Density-matrix bounds for H₃SiNH as Si–N–H1 bends, (5e, 5o)

The model geometry is Cs, with these bond lengths in Å: Si–N 1.76; N–H1 1.02; Si–H2 1.50; Si–H3, Si–H4 1.49. Angles: H2–Si–N 117°, H3–Si–N 107°, H1–N–Si 117°. Dihedrals: H3–Si–N–H1 −122°, H2–Si–N–H1 0°. From there the angle Si–N–H1 is set to θ = 90°, 105°, 120°, 135°, 150°, 165° and 180°, the two arms turning rigidly. At each point H is the Coulomb Hamiltonian of 5 electrons in the 5 natural orbitals of a ²A″ CASSCF/cc-pVDZ solution, with 10 inner orbitals (8 a′, 2 a″) kept full. This finite model is defined by its integrals in double precision, and its lower bounds say nothing about the continuum.

Orbitals at 120° (Cs labels; main atomic weights):
1 (a′): σ(Si–N); N 2p 66%, Si 3p 16%
2 (a′): σ(N–H1); N 2p 54%, H1 1s 28%
3 (a″): N 2p
4 (a′): σ*(N–H1); H1 1s 37%, N 2p 18%, N 2s 16%, non-valence 13%
5 (a′): σ*(Si–N, N–H1); N 2p 29%, Si 3p 23%, H1 1s 19%, non-valence 13%

E(θ) is H's lowest doublet eigenvalue, in millihartree (mEh) from −345.666 hartree. The correlation energy will mean its depth below Φ, the high-spin determinant of these orbitals with most weight in that state. How do the lower bounds hold up along this path, and what do they prove about its shape?

Energy bounds are rounded outwards (lower ones down, upper ones up). The gaps and percentages that follow come from the printed numbers.

⟨H⟩ is linear in the one- and two-electron density matrices (the moments), so its minimum under conditions that every state obeys is a lower bound, here certified in interval arithmetic. The minimizing moments are called the optimum. With annihilators a, occupations n = a†a and their total N, ⟨B†B⟩ ≥ 0 for any linear combination B of monomials aa (D), a†a† (Q) or a†a (G). For aaa (T1) or a†aa (T2), the three-electron terms cancel in ⟨B†B + BB†⟩ ≥ 0. With S_z = S = 1/2, the sum rules are ⟨X(N↑ − 3)⟩ = ⟨X(N↓ − 2)⟩ = ⟨XS₊⟩ = 0 for X = 1 or a†a.

Full CI gives the trial state Ψ (²A″), which is numerically exact, so the gaps below are the lower bounds' own slack.
θ | natural occupations | weight of Φ | correlation energy | E ≤
90° | 1.98 1.98 1.00 0.02 0.02 | 0.98 | 45.0 | −32.320
105° | 1.98 1.98 1.00 0.02 0.02 | 0.98 | 44.2 | −42.046
120° | 1.98 1.98 1.00 0.02 0.02 | 0.98 | 43.6 | −43.217
135° | 1.98 1.98 1.00 0.02 0.02 | 0.98 | 43.2 | −38.733
150° | 1.98 1.98 1.00 0.02 0.02 | 0.98 | 42.8 | −31.489
165° | 1.98 1.98 1.00 0.02 0.02 | 0.98 | 42.1 | −24.408
180° | 1.98 1.98 1.00 0.02 0.02 | 0.98 | 41.2 | −20.163

Lower bounds, with each gap as a share of the correlation energy:
θ | DQ | DQG | DQG+T1 | DQG+T1+T2
90° | −120.2 (195%) | −33.489 (2.6%) | −32.599 (0.62%) | −32.389 (0.15%)
105° | −124.4 (186%) | −43.240 (2.7%) | −42.286 (0.54%) | −42.101 (0.12%)
120° | −122.0 (181%) | −44.424 (2.8%) | −43.434 (0.50%) | −43.261 (0.10%)
135° | −115.6 (178%) | −39.941 (2.8%) | −38.936 (0.47%) | −38.769 (0.083%)
150° | −107.5 (178%) | −32.688 (2.8%) | −31.686 (0.46%) | −31.520 (0.072%)
165° | −100.2 (180%) | −25.584 (2.8%) | −24.603 (0.46%) | −24.438 (0.071%)
180° | −96.0 (184%) | −21.297 (2.8%) | −20.360 (0.48%) | −20.195 (0.078%)
mean seconds | 0.1 | 0.2 | 0.4 | 1.6

Next is the DQG optimum, uncertified. An eigenvalue is the least value of a condition's mean square over B with coefficients of norm 1 (– if above −10⁻⁵).
θ | DQG gap | largest difference from Ψ's occupations | T1 eigenvalue | T2 eigenvalue | gap closed by T1
90° | 1.169 | 0.0013 | −0.0020 | −0.0034 | 76%
105° | 1.194 | 0.0016 | −0.0021 | −0.0035 | 80%
120° | 1.207 | 0.0017 | −0.0022 | −0.0037 | 82%
135° | 1.208 | 0.0017 | −0.0021 | −0.0037 | 83%
150° | 1.199 | 0.0017 | −0.0022 | −0.0037 | 84%
165° | 1.176 | 0.0017 | −0.0021 | −0.0036 | 83%
180° | 1.134 | 0.0016 | −0.0021 | −0.0036 | 83%

At 120°, Ψ has the leading weights |22100⟩ 0.977, |11111⟩ 0.0073, |20120⟩ 0.0061 (digits are occupations of that point's natural orbitals, in order). The DQG optimum violates T1, for example on orbitals 1 [σ(Si–N)], 2 [σ(N–H1)], 4 [σ*(N–H1)] and 5 [σ*(Si–N, N–H1)]. Take B₁ = a₅↓a₄↓a₂↑ and B₂ = a₅↓a₅↑a₁↓ (braces are anticommutators).
rounded mean of | Ψ | DQG
{B₁†, B₁} = n₂↑n₄↓n₅↓ + (1−n₂↑)(1−n₄↓)(1−n₅↓) = 1 − n₂↑ − n₄↓ − n₅↓ + n₂↑n₄↓ + n₂↑n₅↓ + n₄↓n₅↓ | 0.0016 | 0.0018
{B₂†, B₂} = n₁↓n₅↑n₅↓ + (1−n₁↓)(1−n₅↑)(1−n₅↓) | 0.0009 | −0.0004
{B₁†, B₂} = [n₅↓ + (1−n₅↓)]a†₂↑a†₄↓a₅↑a₁↓ = a†₂↑a†₄↓a₅↑a₁↓ | 0.0010 | 0.0021
The last column's −0.0004 for B₂ is already impossible, and the cross term makes it worse. For B = B₁ − B₂, ⟨B†B + BB†⟩ = 0.0018 − 0.0004 − 2×0.0021 = −0.0028, against 0.0005 in Ψ. Alone, this 2×2 block gives E ≥ −44.346, closing 6.5% of the gap.

That optimum also violates T2, for example on orbitals 1 [σ(Si–N)], 2 [σ(N–H1)], 4 [σ*(N–H1)] and 5 [σ*(Si–N, N–H1)]. Take B₁ = a†₂↑a₂↓a₁↓ and B₂ = a†₅↑a₄↓a₂↓.
rounded mean of | Ψ | DQG
{B₁†, B₁} = n₁↓(1−n₂↑)n₂↓ + (1−n₁↓)n₂↑(1−n₂↓) = n₂↑ − n₁↓n₂↑ + n₁↓n₂↓ − n₂↑n₂↓ | 0.0016 | 0.0017
{B₂†, B₂} = n₂↓n₄↓(1−n₅↑) + (1−n₂↓)(1−n₄↓)n₅↑ | 0.0009 | 0.0001
{B₁†, B₂} = −[n₂↓ + (1−n₂↓)]a†₁↓a†₅↑a₄↓a₂↑ = −a†₁↓a†₅↑a₄↓a₂↑ | −0.0010 | −0.0021
In the last column the cross term's size exceeds the Cauchy–Schwarz limit √(0.0017×0.0001) = 0.0004. For B = B₁ + B₂, ⟨B†B + BB†⟩ = 0.0017 + 0.0001 − 2×0.0021 = −0.0024, against 0.0005 in Ψ. Alone, this 2×2 block gives E ≥ −44.386, closing 3.1% of the gap.

At 135°, where the DQG gap is largest in mEh, Ψ has the leading weights |22100⟩ 0.977, |11111⟩ 0.0083, |20120⟩ 0.0059. The DQG optimum violates T1, for example on orbitals 1 [σ(Si–N, N–H1)], 2 [σ(N–H1)] and 4, 5 [σ*(Si–N, N–H1)]. Take B₁ = a₅↓a₄↓a₂↑ and B₂ = a₅↓a₅↑a₁↓.
rounded mean of | Ψ | DQG
{B₁†, B₁} = n₂↑n₄↓n₅↓ + (1−n₂↑)(1−n₄↓)(1−n₅↓) = 1 − n₂↑ − n₄↓ − n₅↓ + n₂↑n₄↓ + n₂↑n₅↓ + n₄↓n₅↓ | 0.0016 | 0.0018
{B₂†, B₂} = n₁↓n₅↑n₅↓ + (1−n₁↓)(1−n₅↑)(1−n₅↓) | 0.0012 | −0.0005
{B₁†, B₂} = [n₅↓ + (1−n₅↓)]a†₂↑a†₄↓a₅↑a₁↓ = a†₂↑a†₄↓a₅↑a₁↓ | −0.0012 | −0.0021
The last column's −0.0005 for B₂ is already impossible, and the cross term makes it worse. For B = B₁ + B₂, ⟨B†B + BB†⟩ = 0.0018 − 0.0005 − 2×0.0021 = −0.0029, against 0.0004 in Ψ. Alone, this 2×2 block gives E ≥ −39.855, closing 7.1% of the gap.

That optimum also violates T2, for example on orbitals 1 [σ(Si–N, N–H1)], 2 [σ(N–H1)] and 4, 5 [σ*(Si–N, N–H1)]. Take B₁ = a†₂↑a₂↓a₁↓ and B₂ = a†₅↑a₄↓a₂↓.
rounded mean of | Ψ | DQG
{B₁†, B₁} = n₁↓(1−n₂↑)n₂↓ + (1−n₁↓)n₂↑(1−n₂↓) = n₂↑ − n₁↓n₂↑ + n₁↓n₂↓ − n₂↑n₂↓ | 0.0016 | 0.0017
{B₂†, B₂} = n₂↓n₄↓(1−n₅↑) + (1−n₂↓)(1−n₄↓)n₅↑ | 0.0012 | 0.0000
{B₁†, B₂} = −[n₂↓ + (1−n₂↓)]a†₁↓a†₅↑a₄↓a₂↑ = −a†₁↓a†₅↑a₄↓a₂↑ | 0.0012 | 0.0021
In the last column B₂ has a mean square of about zero, which by Cauchy–Schwarz leaves no room for such a cross term. For B = B₁ − B₂, ⟨B†B + BB†⟩ = 0.0017 + 0.0000 − 2×0.0021 = −0.0025, against 0.0004 in Ψ. Alone, this 2×2 block gives E ≥ −39.895, closing 3.8% of the gap.

At 180°, Ψ has the leading weights |22100⟩ 0.979, |11111⟩ 0.0074, |20120⟩ 0.0056. The DQG optimum violates T1, for example on orbitals 1 [σ(Si–N, N–H1)], 2 [σ(N–H1)], 4 [σ*(N–H1)] and 5 [σ*(Si–N, N–H1)]. Take B₁ = a₅↓a₄↓a₁↑ and B₂ = a₄↓a₄↑a₂↓.
rounded mean of | Ψ | DQG
{B₁†, B₁} = n₁↑n₄↓n₅↓ + (1−n₁↑)(1−n₄↓)(1−n₅↓) = 1 − n₁↑ − n₄↓ − n₅↓ + n₁↑n₄↓ + n₁↑n₅↓ + n₄↓n₅↓ | 0.0015 | 0.0010
{B₂†, B₂} = n₂↓n₄↑n₄↓ + (1−n₂↓)(1−n₄↑)(1−n₄↓) | 0.0011 | 0.0000
{B₁†, B₂} = −[n₄↓ + (1−n₄↓)]a†₁↑a†₅↓a₄↑a₂↓ = −a†₁↑a†₅↓a₄↑a₂↓ | −0.0012 | −0.0019
In the last column B₂ has a mean square of about zero, which by Cauchy–Schwarz leaves no room for such a cross term. For B = B₁ + B₂, ⟨B†B + BB†⟩ = 0.0010 + 0.0000 − 2×0.0019 = −0.0028, against 0.0002 in Ψ. Alone, this 2×2 block, the better of two tried, gives E ≥ −21.217, closing 7.1% of the gap.

One point's lower bound and another's upper bound enclose E(180°) − E(120°), which the trial energies put at 23.054.
conditions | at least | at most | width over that
DQG | −21.297 − (−43.217) = 21.92 | −20.163 − (−44.424) = 24.261 | 10%
DQG+T1 | −20.360 − (−43.217) = 22.857 | −20.163 − (−43.434) = 23.271 | 1.8%
DQG+T1+T2 | −20.195 − (−43.217) = 23.022 | −20.163 − (−43.261) = 23.098 | 0.33%
DQG+T1 proves that 120° is the lowest of these points in this orbital space, whereas DQG cannot rule out 105°.